28 free fermions in a polyomino of 14 squares

· A · · ·
· B C · ·
D E F G H
I J · K ·
L M · N ·

A to N are unit squares. Spinless fermions fill the lowest 28 levels λₙ of the continuum −∇² in their union, which has hard walls. Bound each level and the total energy. Which level is sin πx sin πy?

Bounds are rounded outwards (lower ones down, upper ones up). Gaps and percentages come from the printed bounds.

With area 14, the Li–Yau bound on the sum is 2π×28²/14 ≥ 351.8. Cutting the region into rectangles, and freeing each side that isn't entirely wall, lowers every level. A rectangle's levels are π² times the sum of (half-waves/length)² along x and y:

piece | size | hard on | levels/π²
AB | 1×2 | left, top | (1/2)² + (1/4)² = 5/16; (1/2)² + (3/4)² = 13/16; (1/2)² + (5/4)² = 29/16; (3/2)² + (1/4)² = 37/16; too high: (3/2)² + (3/4)² = 45/16
CF | 1×2 | bottom, top | 0 + (1/2)² = 1/4; 0 + 1 = 1; 1 + (1/2)² = 5/4; 1 + 1 = 2; 0 + (3/2)² = 9/4; too high: 1 + (3/2)² = 13/4
DE | 2×1 | left | (1/4)² + 0 = 1/16; (3/4)² + 0 = 9/16; (1/4)² + 1 = 17/16; (3/4)² + 1 = 25/16; (5/4)² + 0 = 25/16; (5/4)² + 1 = 41/16; too high: (7/4)² + 0 = 49/16
GH | 2×1 | right, top | (1/4)² + (1/2)² = 5/16; (3/4)² + (1/2)² = 13/16; (5/4)² + (1/2)² = 29/16; (1/4)² + (3/2)² = 37/16; too high: (3/4)² + (3/2)² = 45/16
IJLM | 2×2 | left, right, bottom | (1/2)² + (1/4)² = 5/16; (1/2)² + (3/4)² = 13/16; 1 + (1/4)² = 17/16; 1 + (3/4)² = 25/16; (1/2)² + (5/4)² = 29/16; (3/2)² + (1/4)² = 37/16; 1 + (5/4)² = 41/16; too high: (3/2)² + (3/4)² = 45/16
KN | 1×2 | left, right, bottom | 1 + (1/4)² = 17/16; 1 + (3/4)² = 25/16; 1 + (5/4)² = 41/16; too high: 1 + (7/4)² = 65/16

Hard partitions raise every level:

piece | size | levels/π²
AB, CF | 1×2 | 1 + (1/2)² = 5/4; 1 + 1 = 2; 1 + (3/2)² = 13/4; too high: 2² + (1/2)² = 17/4
DEIJLM | 2×3 | (1/2)² + (1/3)² = 13/36; (1/2)² + (2/3)² = 25/36; 1 + (1/3)² = 10/9; (1/2)² + 1 = 5/4; 1 + (2/3)² = 13/9; 1 + 1 = 2; (1/2)² + (4/3)² = 73/36; (3/2)² + (1/3)² = 85/36; (3/2)² + (2/3)² = 97/36; 1 + (4/3)² = 25/9; (1/2)² + (5/3)² = 109/36; (3/2)² + 1 = 13/4; 1 + (5/3)² = 34/9; (3/2)² + (4/3)² = 145/36; 2² + (1/3)² = 37/9; too high: (1/2)² + 2² = 17/4
GKN | 1×3 | 1 + (1/3)² = 10/9; 1 + (2/3)² = 13/9; 1 + 1 = 2; 1 + (4/3)² = 25/9; 1 + (5/3)² = 34/9; 2² + (1/3)² = 37/9; too high: 2² + (2/3)² = 40/9
H | 1×1 | 1 + 1 = 2; too high: 1 + 2² = 5

Crouzeix–Raviart levels μₙ on triangles of diameter at most h give 1/λₙ ≤ 1/μₙ + (0.1893h)² (Liu). This proves λ₃₄ ≥ 41, which lets the Lehmann–Goerisch method turn 33 piecewise polynomial Ritz functions into lower bounds. Level by level, there are four lower bounds and two upper ones:

n | ≥ cut | ≥ enclosing 5×5 box | ≥ Liu | ≥ Lehmann | ≤ Ritz | ≤ partitioned
1 | 0.61 | 0.78 | 3.11 | 3.13359 | 3.13361 | 3.57
2 | 2.46 | 1.97 | 4.39 | 4.41242 | 4.41243 | 6.86
3 | 3.08 | 1.97 | 6.77 | 6.80610 | 6.80612 | 10.97
4 | 3.08 | 3.15 | 7.81 | 7.91062 | 7.91066 | 10.97
5 | 3.08 | 3.94 | 9.76 | 9.85478 | 9.85482 | 12.34
6 | 5.55 | 3.94 | 10.41 | 10.48371 | 10.48374 | 12.34
7 | 8.01 | 5.13 | 11.41 | 11.48210 | 11.48213 | 12.34
8 | 8.01 | 5.13 | 12.12 | 12.18911 | 12.18913 | 14.26
9 | 8.01 | 6.71 | 13.15 | 13.22908 | 13.22910 | 14.26
10 | 9.86 | 6.71 | 13.81 | 13.91893 | 13.91896 | 19.74
11 | 10.48 | 7.10 | 15.43 | 15.54690 | 15.54693 | 19.74
12 | 10.48 | 7.89 | 15.81 | 15.91301 | 15.91303 | 19.74
13 | 10.48 | 7.89 | 17.44 | 17.59254 | 17.59258 | 19.74
14 | 12.33 | 9.86 | 19.26 | 19.45983 | 19.45989 | 19.74
15 | 15.42 | 9.86 | 19.60 | 19.73920 | 19.73921 | 20.02
16 | 15.42 | 10.26 | 20.67 | 20.86171 | 20.86176 | 23.31
17 | 15.42 | 10.26 | 22.04 | 22.30999 | 22.31007 | 26.60
18 | 15.42 | 11.44 | 23.44 | 23.71138 | 23.71145 | 27.42
19 | 17.88 | 11.44 | 25.06 | 25.36917 | 25.36931 | 27.42
20 | 17.88 | 12.63 | 25.69 | 25.98801 | 25.98818 | 29.89
21 | 17.88 | 13.42 | 26.11 | 26.41863 | 26.41881 | 32.08
22 | 19.73 | 13.42 | 27.09 | 27.39338 | 27.39367 | 32.08
23 | 22.20 | 14.60 | 28.32 | 28.69689 | 28.69722 | 32.08
24 | 22.82 | 14.60 | 29.54 | 29.91488 | 29.91534 | 37.29
25 | 22.82 | 15.79 | 30.23 | 30.63092 | 30.63153 | 37.29
26 | 22.82 | 15.79 | 32.52 | 33.01301 | 33.01427 | 39.76
27 | 25.29 | 16.18 | 34.08 | 34.58432 | 34.58621 | 40.58
28 | 25.29 | 16.18 | 34.71 | 35.25702 | 35.25931 | 40.58

Below, bracketing sums the cut and partitioned columns, and the finer Liu row and the last row sum theirs. The other rows are separate runs. Rows with a polynomial degree use Lehmann–Goerisch and Ritz, on meshes that are plain or graded towards the re-entrant corners. Liu's totals are compared with the last upper bound.

method | size | total ≥ | total ≤ | gap/upper | time
bracketing | 6 and 5 pieces | 371 | 644 | 42% | –
Liu, h = 0.35 | 624 edges | 469.7 | – | 14% | 0.2 s
Liu, h = 0.088 | 10560 edges | 539.7 | – | 1.1% | 2.6 s
degree 2 | 177 functions | no bound, as Ritz value 33 is 43.13 | 577.1 | – | 10 ms
degree 3 | 433 functions | 511 | 549 | 6.9% | 60 ms
degree 3, graded | 1045 functions | 531 | 548 | 3.1% | 0.2 s
degree 5, graded | 4761 functions | 545.8212 | 545.8295 | 0.0015% | 0.7 s

The function sin πx sin πy vanishes on every grid line, so 2π² = 19.739… is an exact level. Only the enclosure of λ₁₅ contains it, so it is that level, and simple. It has 14 nodal domains, where Courant's theorem allows 15.